Two-dimensional H₂⁺ at a bond length of 1 in an elliptical cavity, odd in z: finding a lower bound with a short, complete proof

An electron moves in the xz plane around two fixed nuclei on the z axis: A, of charge 1, at z = −0.5, and B, of charge 1, at z = 0.5. Its distances are a from A and b from B. A hard wall confines it to a + b ≤ 1.5. E is the lowest level that is odd in z. In atomic units, without the constant Coulomb energy between A and B,
  H = −∇²/2 + V, with V = −1/a − 1/b.
A large variational calculation gives E ≈ 7.2842 (computed). The task is to prove a lower bound without a basis set.

Use the elliptic coordinates λ = a + b and μ = a − b, and let p = λ² − μ², so that 1 ≤ λ ≤ 3/2, −1 ≤ μ ≤ 1 and V = −4λ/p. The lowest state is unique and has no nodes beyond those that its symmetry forces, so it is χ times a function of λ and μ that is even in μ, where χ = z. As ∇²χ = 0, ∇²(χf) = χΔf, where Δf = ∇²f + 2∇χ·∇f/χ. Then
  |∇λ|² = 4(λ² − 1)/p, |∇μ|² = 4(1 − μ²)/p, ∇λ·∇μ = 0, Δλ = 12λ/p − 8/(λp), Δμ = 8/(μp) − 12μ/p.

The local energy of φ = χ exp(−S) is
  W = Hφ/φ = V + ΔS/2 − |∇S|²/2.
For any state ψ of this form, integration by parts gives ⟨ψ|H − W|ψ⟩ = ∫|∇ψ − ψ∇φ/φ|²/2 ≥ 0, so E ≥ inf W (Barta's inequality). Here S must be finite inside the region. It may have cusps, but no kink across a line, which would add a delta function to W. To be checked by hand, the proof must be short, so allow at most 20 terms in the numerator of W minus a constant, as one fraction in λ and μ. Limits are for ε → 0⁺. Proved bounds are rounded outwards.

A beam search adds simple terms to S one at a time, within that limit, with constants sized from the variational calculation. At each step it keeps up to three forms of S, judged by their gap to the computed E and the length of the numerator, and in all it tries about 25. The steps below retrace the winning form, and show in hindsight that all but the last fall short of the final bound. Each new term is compared with others that are picked afterwards, from those that do clearly worse, or from the best few of those that are too long for the search.

Start with S = αλ + β ln(1.5 − λ), for which
  W = −4α/(λp) + 2(3α − 2)λ/p + 4β/(λp(1.5 − λ)) − 6βλ/(p(1.5 − λ)) − 2β(λ² − 1)/(p(1.5 − λ)²) − 2(α − β/(1.5 − λ))²(λ² − 1)/p.
A search over simple configurations finds a few that bound inf W from above.
  At λ = 1.4, μ = 1 (on the axis, 0.20 from B), W is W₁ = −2α² + 40αβ − 200β² + 485α/84 − 10825β/42 − 35/6.
  At λ = 1.1, μ = 0 (in the midplane), W is W₂ = −42α²/121 + 210αβ/121 − 525β²/242 + 3260α/1331 − 22075β/2662 − 40/11.
So inf W ≤ W₁/50 + 49W₂/50 = −46α²/121 + 1513αβ/605 − 2965β²/484 + 2812739α/1118040 − 742465β/55902 − 2429/660, which is concave. Whatever the coefficients, that is at most 3.6.

Some candidates for a term γf, with all the coefficients optimized (computed):
  f | terms in the numerator | best γ | inf W
  1/(3 + μ) + 1/(3 − μ) | 33 | 5.4 | 6.8
  μ² | 12 | 0.45 | 6.8
  ln(2 − λ) | 13 | 0.28 | 2.6
  ln(λ) | 10 | 0.44 | 2.7
  ln(1 + μ²) | 21 | 0.66 | 5.9
  1/λ² | 14 | −0.089 | 2.7
The winning form has f = μ², for which Δf = 8(3 − 4μ²)/p, so that S = αλ + β ln(1.5 − λ) + γμ² and
  W = −4α/(λp) + 4γ(1 − μ²)/p + 8γ/p + 2(3α − 2)λ/p − 12γμ²/p − 8γ²μ²(1 − μ²)/p + 4β/(λp(1.5 − λ)) − 6βλ/(p(1.5 − λ)) − 2β(λ² − 1)/(p(1.5 − λ)²) − 2(α − β/(1.5 − λ))²(λ² − 1)/p.
A search over simple configurations finds a few that bound inf W from above.
  At λ = 1.5 − ε, μ = 1 (at the wall, on the axis, 0.25 from B), ε²W tends to C₁ = −2β² − 2β, which must not be negative.
  At λ = 1.1, μ = 1 (on the axis, 0.050 from B), W is W₁ = −2α² + 10αβ − 25β²/2 + 3260α/231 − 22075β/462 − 400γ/21 − 440/21.
  At λ = 1.1, μ = 0.75 (0.18 from B), W is W₂ = −24α²/37 + 120αβ/37 − 150β²/37 − 225γ²/74 + 13040α/2849 − 44150β/2849 + 1200γ/259 − 1760/259.
So inf W ≤ W₁/10 + 9W₂/10 + 7C₁/3 = −29α²/37 + 145αβ/37 − 4247β²/444 − 405γ²/148 + 47270α/8547 − 266573β/11396 + 1760γ/777 − 6380/777, which is concave. Whatever the coefficients, that is at most 6.92.

Some candidates for a term δf, with all the coefficients optimized (computed):
  f | terms in the numerator | best δ | inf W
  ln(1.7 − λ) | 18 | −0.11 | 6.96
  1/λ² | 17 | 0.046 | 6.87
  ln(λ) | 13 | −0.27 | 6.89
  ln(1 + λ² − μ²) | 34 | −0.073 | 6.92
  ln(2 + μ) + ln(2 − μ) | 24 | −0.84 | 7.03
  μ⁴ | 18 | 0.035 | 7.01
The winning form has f = μ⁴, for which Δf = 16(5μ² − 6μ⁴)/p, so that S = αλ + β ln(1.5 − λ) + γμ² + δμ⁴ and
  W = −4α/(λp) + 4γ(1 − μ²)/p + 8γ/p + 2(3α − 2)λ/p + 24δμ²(1 − μ²)/p + 4(4δ − 3γ)μ²/p − 24δμ⁴/p + 4β/(λp(1.5 − λ)) − 6βλ/(p(1.5 − λ)) − 2β(λ² − 1)/(p(1.5 − λ)²) − 2(α − β/(1.5 − λ))²(λ² − 1)/p − 2(1 − μ²)(2γμ + 4δμ³)²/p.
A search over simple configurations finds a few that bound inf W from above.
  At λ = 1.5 − ε, μ = 1 (at the wall, on the axis, 0.25 from B), ε²W tends to C₁ = −2β² − 2β, which must not be negative.
  At λ = 1.1, μ = 2/3 (0.22 from B), W is W₁ = −378α²/689 + 1890αβ/689 − 4725β²/1378 − 16000γ²/6201 − 256000γδ/55809 − 1024000δ²/502281 + 29340α/7579 − 198675β/15158 + 4400γ/689 + 22400δ/2067 − 3960/689.
  At λ = 1.1, μ = 1 (on the axis, 0.050 from B), W is W₂ = −2α² + 10αβ − 25β²/2 + 3260α/231 − 22075β/462 − 400γ/21 − 800δ/21 − 440/21.
So inf W ≤ 689W₁/857 + 168W₂/857 + 5C₁/2 = −714α²/857 + 3570αβ/857 − 17495β²/1714 − 16000γ²/7713 − 256000γδ/69417 − 1024000δ²/624753 + 55420α/9427 − 469545β/18854 + 1200γ/857 + 3200δ/2571 − 7480/857, which is concave. Whatever the coefficients, that is at most 7.09.

Some candidates for a term ηf, with all the coefficients optimized (computed):
  f | terms in the numerator | best η | inf W
  ln(λ) | 19 | −0.31 | 7.134
  λ² | 20 | 0.14 | 7.163
  1/λ² | 23 | 0.054 | 7.111
  ln(1 + λ + μ) + ln(1 + λ − μ) | 48 | −0.11 | 7.054
The winning form has f = λ², for which Δf = 8(4λ² − 3)/p, so that S = αλ + β ln(1.5 − λ) + γμ² + δμ⁴ + ηλ².
The optimum has α ≈ 0.726, β ≈ −1.00, γ ≈ 0.428, δ ≈ 0.0364 and η ≈ 0.145. To leave room to round the coefficients, aim for E ≥ 7.15. No short proof of that is found, so settle for E ≥ 7.1.

Round the coefficients to fractions one at a time, optimizing the rest again. Repeat with larger denominators, and keep the shortest proof found. With S = 3λ/4 − ln(1.5 − λ) + 13μ²/30 + μ⁴/30 + 2λ²/15,
  p(V − 7.1) = −4λ − 71λ²/10 + 71μ²/10
  pΔS/2 = −3/λ − 8/5 + 9λ/2 + 32λ²/15 − 4/(λ(1.5 − λ)) + 6λ/(1.5 − λ) − 2/(1.5 − λ)² + 2λ²/(1.5 − λ)² + 26/5 − 28μ²/5 − 8μ⁴/5
  p|∇S|²/2 = 2(3/4 + 4λ/15 + 1/(1.5 − λ))²(λ² − 1) + 2(1 − μ²)(13μ/15 + 2μ³/15)²
The variables separate, as p(W − 7.1) = F + G with
  F = −3/λ − 8/5 + λ/2 − 149λ²/30 − 4/(λ(1.5 − λ)) + 6λ/(1.5 − λ) − 2/(1.5 − λ)² + 2λ²/(1.5 − λ)² − 2(3/4 + 4λ/15 + 1/(1.5 − λ))²(λ² − 1)
  G = 26/5 − μ²/450 − 14μ⁴/25 + 32μ⁶/75 + 8μ⁸/225
Numerically, F is lowest near λ = 1.00, at −5.0667, and G near μ = 0.90, at 5.0728. As p > 0, it is enough to prove F ≥ −5.07 and G ≥ 5.07.
Clearing the denominators of F,
  N = 1800λ(3 − 2λ)(5.07 + F) = −30600 + 46413λ + 15918λ² − 47607λ³ + 13258λ⁴ + 2112λ⁵ + 512λ⁶
Put λ = 3/2 − v/2, with 0 ≤ v ≤ 1. Then
  8N = 25200 − 114363v + 181659v² − 114021v³ + 23189v⁴ − 1680v⁵ + 64v⁶ = (1 − v)(1600 + 33v²)(5 − 8v)²/2 + 15(1 − 3v + 2v²)²(338 + 3v²) + 4(1 − v³)(25 + 13v + 21v² + 29v³) + 30 + 5v + 15v²/2 + 11v³/2
Clearing the denominators of G,
  M = 900(G − 5.07) = 117 − 2μ² − 504μ⁴ + 384μ⁶ + 32μ⁸
Using the symmetry, take 0 ≤ μ ≤ 1. Then
  M = 117 − 2μ² − 504μ⁴ + 384μ⁶ + 32μ⁸
    Its terms come closest to cancelling near μ² = 0.81, so try simple squares, including some that are small there, and choose among them by linear programming:
    = 55(2 − 3μ⁴)²/4 + 105(1 − 2μ⁴)²/8 + 191μ²(1 − μ²)³/2 + 195(1 − μ²)²(1 − μ⁴)/4 + 1/8
In the final forms, every term is a product of squares and of factors that are nonnegative in the allowed ranges, so W ≥ 7.1 everywhere, and E ≥ 7.1.